Proving Temple's hypothesis for ¹Σ⁺, ³Σ⁺ and ³Π in LiHeH⁴⁺ (line, R = 1.25 bohr)

Two electrons move in the continuum around fixed nuclei: He, Li and H lie on a line in that order, with spacing R, where R = 1.25. In atomic units Ĥ = h₁ + h₂ + 1/r₁₂, with h = −∇²/2 − 2/r_He − 3/r_Li − 1/r_H. Energies omit the nuclear repulsion, 3/1.25 + 6/1.25 + 2/2.5 = 8. The point group is C∞v, of whose rotations about the z axis only multiples of 45° are used to sort the states. In each of the sectors ¹Σ⁺ (totally symmetric), ³Σ⁺ and ³Π (transforming like x), the levels are E₀ ≤ E₁ ≤ …, with each multiplet counted once. How much repulsion must a bound on E₁ keep for Temple's inequality to bound E₀?

Bounds are rounded outwards (lower ones and ρ down, upper ones up). Gaps and widths come from the printed numbers, and the gaps are rounded up.

For a normalized ψ of K symmetrized correlated Gaussians, λ = ⟨Ĥ⟩ is an upper bound and r = (Ĥ − λ)ψ is the residual. If λ < ρ ≤ E₁, then (Ĥ − E₀)(Ĥ − ρ) ≥ 0, which gives Temple's E₀ ≥ λ − ‖r‖²/(ρ − λ). Even with half its kinetic energy, h is certified to stay above −12.2. So with T the electrons' kinetic energy and any s > 0, Ĥ + c ≥ (T + s)/2 for c = 24.4 + s/2. Dividing the product by Ĥ + c discounts the residual's short wavelengths, and gives the weighted bound E₀ ≥ λ − μ(ρ + c)/(ρ − λ) for a certified μ ≥ 2⟨r|(T + s)⁻¹|r⟩. Both norms are rounded up far enough to cover the rounding of λ.

The states of h below −1.43 are counted by the eigenvalues above 1 of its Birman–Schwinger kernel. Expanding that in 1518 Sturmians, with a bound on the rest, shows that eigenvalue number 15 is at most 0.966, so there are only 14: 6×σ + 3×π + δ. Gaussian orbitals |i⟩ approximate those, and 3×σ + 2×π more, marked °, allow for correlation. Bounds on their residuals prove h ≥ Σ eᵢ|i⟩⟨i| − 1.43(1 − P), where P projects on all 21. These are the main ones used below, with their radius about the centre of charge, their mean inverse distance from each kind of centre (which shows where they sit) and their e:

orbital | √⟨r²⟩ | ⟨1/r_He⟩ | ⟨1/r_Li⟩ | ⟨1/r_H⟩ | e
1σ | 0.612 | 0.87 | 2.94 | 0.78 | −6.940
2σ | 1.19 | 2.07 | 1.02 | 0.51 | −4.515
3σ | 1.62 | 0.54 | 1.00 | 1.37 | −3.093
1π | 1.37 | 0.71 | 0.94 | 0.59 | −2.974
4σ | 1.8 | 0.74 | 0.72 | 0.58 | −2.245
2π | 2.0 | 0.63 | 0.60 | 0.55 | −1.942
5σ | 2.4 | 0.72 | 0.58 | 0.38 | −1.902
3π | 2.9 | 0.41 | 0.51 | 0.39 | −1.542
6σ | 3.1 | 0.34 | 0.52 | 0.55 | −1.500
7σ° | 1.6 | 1.23 | 1.34 | 1.11 | −1.077
4π° | 1.9 | 1.03 | 0.82 | 0.51 | −0.765
9σ° | 1.9 | 0.59 | 2.47 | 0.79 | −0.157

Without repulsion a configuration has its bare energy, the sum of its e. A state with an electron outside P is only known to lie above −6.940 − 1.43 = −8.370, a ceiling on every bound from these orbitals. Bazley's projection restores part of the repulsion: by Cauchy–Schwarz, 1/r₁₂ is at least the operator that is (Q r₁₂ Q)⁻¹ on a set Q of configurations and 0 elsewhere, so that replacement lowers every level. A bound is set either by an eigenvalue of the matrix inside Q or by something left outside. Q starts from the lowest two configurations. Each later step adds the lowest one outside if that holds the bound down, and otherwise the one that gains most at that step. The first few give a certificate: with their bare energies D on a diagonal and a rounded matrix M ≥ Q r₁₂ Q, completing squares in D + M⁻¹ − x leaves as many negative ones as there are eigenvalues below x. That is done with the exact M⁻¹ and shown rounded, without terms under 0.0005, and rounding M and x can leave it a little below the table's row for the same configurations. The conclusions use each table's last row, and not these short certificates. Each table also shows how far below λ the two bounds on E₀ fall with that ρ, rounded up.

¹Σ⁺ has 9·10/2 (σ⊗σ) + 5·6/2 (π⊗π) + 1·2/2 (δ⊗δ) = 61 configurations. With K = 256 (29 s), λ = −12.2143477, ‖r‖² = 0.348, s = 5, c = 26.9 and μ = 3.52×10⁻⁶.

added to Q | its bare energy | ρ set by | ρ | ρ − λ | Temple gap | weighted gap
nothing |  | 1σ 2σ | −11.455 | 0.7593477 | 0.459 | 0.0000716
(1σ)² | −6.940 − 6.940 = −13.880 | 1σ 2σ | −11.455 | 0.7593477 | 0.459 | 0.0000716
1σ 2σ | −6.940 − 4.515 = −11.455 | Q's matrix | −10.608 | 1.6063477 | 0.217 | 0.0000358
1σ 5σ | −6.940 − 1.902 = −8.842 | Q's matrix | −10.582 | 1.6323477 | 0.214 | 0.0000352
1σ 7σ° | −6.940 − 1.077 = −8.017 | Q's matrix | −10.553 | 1.6613477 | 0.210 | 0.0000347
(2σ)² | −4.515 − 4.515 = −9.030 | Q's matrix | −10.544 | 1.6703477 | 0.209 | 0.0000345
2σ 4σ | −4.515 − 2.245 = −6.760 | Q's matrix | −10.540 | 1.6743477 | 0.208 | 0.0000344
all 61 |  | Q's matrix | −10.505 | 1.7093477 | 0.204 | 0.0000338

Dropping the repulsion already gives ρ > λ. For the first three, with x = −10.583:

rows of M | rows of M⁻¹, to four decimals | diagonal of D + M⁻¹ − x
0.751  −0.159  −0.023 | 1.3721  0.1859  0.0375 | −1.9249
−0.159  1.238  −0.318 | 0.1859  0.8612  0.1151 | −0.0108
−0.023  −0.318  2.417 | 0.0375  0.1151  0.4292 | 2.1702

The quadratic form is about 2.170(v₃ + 0.017v₁ + 0.053v₂)² − 1.926(v₁ − 0.095v₂)² + 0.0006v₂². Outside Q nothing is below 1σ 3σ at −10.033, so E₁ ≥ −10.583, against the table's −10.582.

³Σ⁺ has 9·8/2 (σ⊗σ) + 5·4/2 (π⊗π) = 46 configurations. With K = 256 (29 s), λ = −10.6704788, ‖r‖² = 0.350, s = 5, c = 26.9 and μ = 4.75×10⁻⁶.

added to Q | its bare energy | ρ set by | ρ | ρ − λ | Temple gap | weighted gap
nothing |  | 1σ 3σ | −10.033 | 0.6374788 | 0.550 | 0.0001257
1σ 2σ | −6.940 − 4.515 = −11.455 | 1σ 3σ | −10.033 | 0.6374788 | 0.550 | 0.0001257
1σ 3σ | −6.940 − 3.093 = −10.033 | Q's matrix | −9.390 | 1.2804788 | 0.274 | 0.0000650
1σ 6σ | −6.940 − 1.500 = −8.440 | Q's matrix | −9.374 | 1.2964788 | 0.270 | 0.0000643
1σ 9σ° | −6.940 − 0.157 = −7.097 | Q's matrix | −9.355 | 1.3154788 | 0.267 | 0.0000634
2σ 3σ | −4.515 − 3.093 = −7.608 | Q's matrix | −9.350 | 1.3204788 | 0.266 | 0.0000632
3σ 7σ° | −3.093 − 1.077 = −4.170 | Q's matrix | −9.347 | 1.3234788 | 0.265 | 0.0000630
all 46 |  | Q's matrix | −9.332 | 1.3384788 | 0.262 | 0.0000624

Dropping the repulsion already gives ρ > λ. For the first three, with x = −9.376:

rows of M | rows of M⁻¹, to four decimals | diagonal of D + M⁻¹ − x
1.416  −0.029  0.006 | 0.7065  0.0132  0.0003 | −1.3725
−0.029  1.555  −0.376 | 0.0132  0.6640  0.0853 | 0.0070
0.006  −0.376  2.926 | 0.0003  0.0853  0.3527 | 1.2887

The quadratic form is about −1.373(v₁ − 0.010v₂)² + 1.289(v₃ + 0.066v₂)² + 0.0014v₂². Outside Q nothing is below 1σ 4σ at −9.185, so E₁ ≥ −9.376, against the table's −9.374.

³Π has 9·5 (σ⊗π) + 5·1 (π⊗δ) = 50 configurations. With K = 256 (33 s), λ = −9.139121, ‖r‖² = 0.581, s = 5, c = 26.9 and μ = 3.17×10⁻⁵. This ψ also reaches ³Φ, which Bazley's bound puts above −8.370.

added to Q | its bare energy | ρ set by | ρ | ρ − λ | Temple gap | weighted gap
nothing |  | 1σ 2π | −8.882 | 0.257121 | 2.26 | 0.002222
1σ 1π | −6.940 − 2.974 = −9.914 | 1σ 2π | −8.882 | 0.257121 | 2.26 | 0.002222
1σ 2π | −6.940 − 1.942 = −8.882 | 1σ 3π | −8.482 | 0.657121 | 0.885 | 0.000889
1σ 3π | −6.940 − 1.542 = −8.482 | Q's matrix | −8.377 | 0.762121 | 0.763 | 0.000771
1σ 4π° | −6.940 − 0.765 = −7.705 | ceiling | −8.370 | 0.769121 | 0.756 | 0.000764

Dropping the repulsion already gives ρ > λ. For the first three, with x = −8.378:

rows of M | rows of M⁻¹, to four decimals | diagonal of D + M⁻¹ − x
1.448  −0.077  −0.377 | 0.7175  0.0264  0.0980 | −0.8185
−0.077  1.987  0.029 | 0.0264  0.5043  −0.0017 | 0.0003
−0.377  0.029  2.752 | 0.0980  −0.0017  0.3768 | 0.2728

The quadratic form is about −0.818(v₁ − 0.032v₂ − 0.120v₃)² + 0.285(v₃ + 0.005v₂)² + 0.0012v₂². Outside Q nothing is below the ceiling at −8.370, so E₁ ≥ −8.378, against the table's −8.377.

Below, E₀ is enclosed by λ and the smallest gap. Separate Ritz calculations bound E₁ from above. The width of E₀'s enclosure is given relative to the ionization energy (the ion's ground energy, from a separate trial function, less this level's upper bound: −6.938 + 12.214 = 5.276 for ¹Σ⁺, −6.938 + 10.670 = 3.732 for ³Σ⁺, −6.938 + 9.139 = 2.201 for ³Π).

sector | leading configurations of E₀ → E₁ (uncertified) | E₀ | width | E₁ | E₁ − E₀
¹Σ⁺ | (1σ)² (95%) → 1σ 2σ (95%) | [−12.2143815, −12.2143477] | 0.00064% | [−10.505, −10.411] | [1.709, 1.804]
³Σ⁺ | 1σ 2σ (over 99%) → 1σ 3σ (98%) | [−10.6705412, −10.6704788] | 0.0017% | [−9.332, −9.309] | [1.338, 1.362]
³Π | 1σ 1π (97%) → not identified | [−9.139885, −9.139121] | 0.035% | [−8.37, −8.307] | [0.769, 0.833]

The second Ritz value of ψ's Gaussians, −9.307 in ³Σ⁺, is above E₁ and would be a false ρ. The lowest triplet is ³Σ⁺, as the same methods give ³Π ≥ −9.139885 and at least −8.370 in every other sector.